Freezing one spin at a time: a lower bound for a 12-site piece of the triangular lattice in the Hubbard model

The sites, with one orbital each, lie on a triangular grid:

   1   2
 3   4   5   6
       7   8   9  10
                11  12

The 20 nearest-neighbour bonds are 1–2, 3–4–5–6, 7–8–9–10–11–12, 1–3, 1–4, 2–4, 2–5, 4–7, 5–7, 5–8, 6–8, 6–9, 9–11 and 10–12. The Hamiltonian is H = −t Σ hᵢⱼ + U Σ nᵢ↑nᵢ↓, where hᵢⱼ = Σσ (c†ᵢσ cⱼσ + h.c.) hops along a bond. Here t = 1 and U = 4, so energies are in units of t.

We bound E₀, the lowest energy of this finite lattice model with 10 electrons, from below using only 12×12 matrices.

Bounds are rounded outwards (lower ones down, upper ones up), unless marked “about”. Gaps and percentages come from the printed numbers.

The one-electron levels are −3.680, −2.773, −1.971, −0.612, −0.207, 0.441, 0.824, 1, 1.334, 1.553, 1.928 and 2.164, so 10 free electrons close a shell below a gap of 0.648. Minimizing the one-body part and the interaction separately gives about −18.49. From above, the best determinant found, with Sᶻ = 1, gives −10.784 and a Lanczos vector of spin 1 over 627,264 determinants gives E₀ ≤ −12.197, a correlation energy of 1.413.

Every multiplet has a state with five electrons of each spin. Write H = H↑ + H↓, where H↑ has the up spins' one-body terms and half of the interaction. The down electrons don't move in H↑ (a Falicov–Kimball model), so its minimum is found by freezing them on five sites, raising those by 2, and filling the lowest five levels. H↓ has the same minimum. There are 792 patterns, in 582 symmetry classes, and all were bounded in interval arithmetic in 0.03 s. These are the lowest eight and the highest two. A bond is cut if just one of its ends holds a frozen electron.

frozen on | equivalent patterns | bonds cut | moving electrons there | energy ≥
{1, 5, 8, 10, 12} | 2 | 13 | 0.84 | −6.7262
{1, 5, 9, 10, 12} | 2 | 13 | 0.83 | −6.7206
{1, 4, 8, 10, 12} | 2 | 13 | 0.86 | −6.7145
{1, 8, 9, 10, 12} | 2 | 10 | 0.85 | −6.7027
{1, 5, 6, 10, 11} | 1 | 13 | 0.85 | −6.6936
{4, 8, 9, 10, 12} | 2 | 12 | 0.87 | −6.6924
{4, 5, 8, 10, 12} | 2 | 13 | 0.88 | −6.6916
{4, 6, 8, 10, 11} | 1 | 14 | 0.88 | −6.6891
{2, 4, 5, 7, 9} | 1 | 10 | 1.26 | −5.6448
{1, 3, 4, 7, 9} | 1 | 9 | 1.22 | −5.5578

With {1, 5, 8, 10, 12} frozen, the filled levels are −3.017, −2.239, −1.103, −0.264 and −0.103, and the next is 1.086. Before rounding, the filled levels add up to the table's first energy, so E₀ ≥ 2×(−6.7262) = −13.4524. That closes 80% of the distance from −18.49 to the upper bound and leaves 89% of the correlation energy.

Nothing yet makes the frozen and the moving electrons share one density, as the two spins do at Sᶻ = 0 in any multiplet. Adding Σ wᵢ(nᵢ↑ − nᵢ↓) to H↑ and subtracting it from H↓ leaves H unchanged, and keeps the halves mirror images. A moving electron now pays wᵢ and a frozen one −wᵢ. The table gives mean densities per spin and site for the pattern above, each rounded on its own, and tuned values of w, with w₁ = 0.

equivalent sites | frozen | moving | trial state | w
1 | 1 | 0.16 | 0.43 | 0
2 | 0 | 0.74 | 0.44 | 0.07
3 | 0 | 0.74 | 0.45 | 0.12
4 | 0 | 0.41 | 0.37 | 0.03
5 | 1 | 0.20 | 0.39 | 0.02
6 | 0 | 0.58 | 0.43 | 0.04
7 | 0 | 0.72 | 0.44 | 0.14
8 | 1 | 0.19 | 0.39 | 0
9 | 0 | 0.42 | 0.42 | 0.04
10, 11 | 1/2 | 0.36 | 0.38 | −0.04
12 | 1 | 0.12 | 0.48 | 0.07

lowest patterns now | bonds cut | filled levels' sum ≥ | Σw over the pattern | energy ≥
{1, 5, 9, 10, 12} | 13 | −6.4621 | 0.09 | −6.5521
{4, 6, 7, 10, 12} | 12 | −6.3106 | 0.24 | −6.5506
{2, 3, 6, 7, 10} | 14 | −6.2199 | 0.33 | −6.5499
{3, 4, 8, 10, 12} | 12 | −6.3678 | 0.18 | −6.5478
{1, 4, 6, 7, 10} | 13 | −6.3776 | 0.17 | −6.5476
{1, 4, 5, 9, 12} | 15 | −6.3874 | 0.16 | −6.5474

So E₀ ≥ 2×(−6.5521) = −13.1042, and the gap shrinks by 28%, to 64% of the correlation energy. For other U and electron numbers N the same steps give:

U | N | a lowest pattern at w = 0 | bonds cut | E₀ ≥ | with tuned w | E₀ ≤ (determinant)
−4 | 10 | {2, 3, 6, 7, 10} | 14 | −31.037 | −30.446 | −28.381
0.5 | 10 | {4, 8, 10, 11, 12} | 11 | −17.666 | −17.461 | −17.396
2 | 10 | {1, 4, 8, 10, 12} | 13 | −15.510 | −15.045 | −14.161
8 | 10 | {1, 5, 8, 10, 12} | 13 | −11.061 | −10.880 | −7.569
16 | 10 | {1, 5, 6, 10, 12} | 12 | −9.224 | −8.946 | −5.388
4 | 4 | {3, 12} | 4 | −12.483 | −12.033 | −11.449
4 | 6 | {3, 7, 12} | 7 | −15.473 | −14.734 | −13.742
4 | 8 | {2, 3, 5, 12} | 10 | −15.125 | −14.788 | −13.121
4 | 12 | {1, 4, 5, 8, 10, 11} | 15 | −10.848 | −9.623 | −6.908
4 | 14 | {1, 2, 4, 5, 6, 8, 9} | 7 | −4.515 | −3.675 | −1.221
4 | 16 | {1, 2, 4, 5, 6, 7, 8, 9} | 4 | 3.547 | 4.343 | 6.140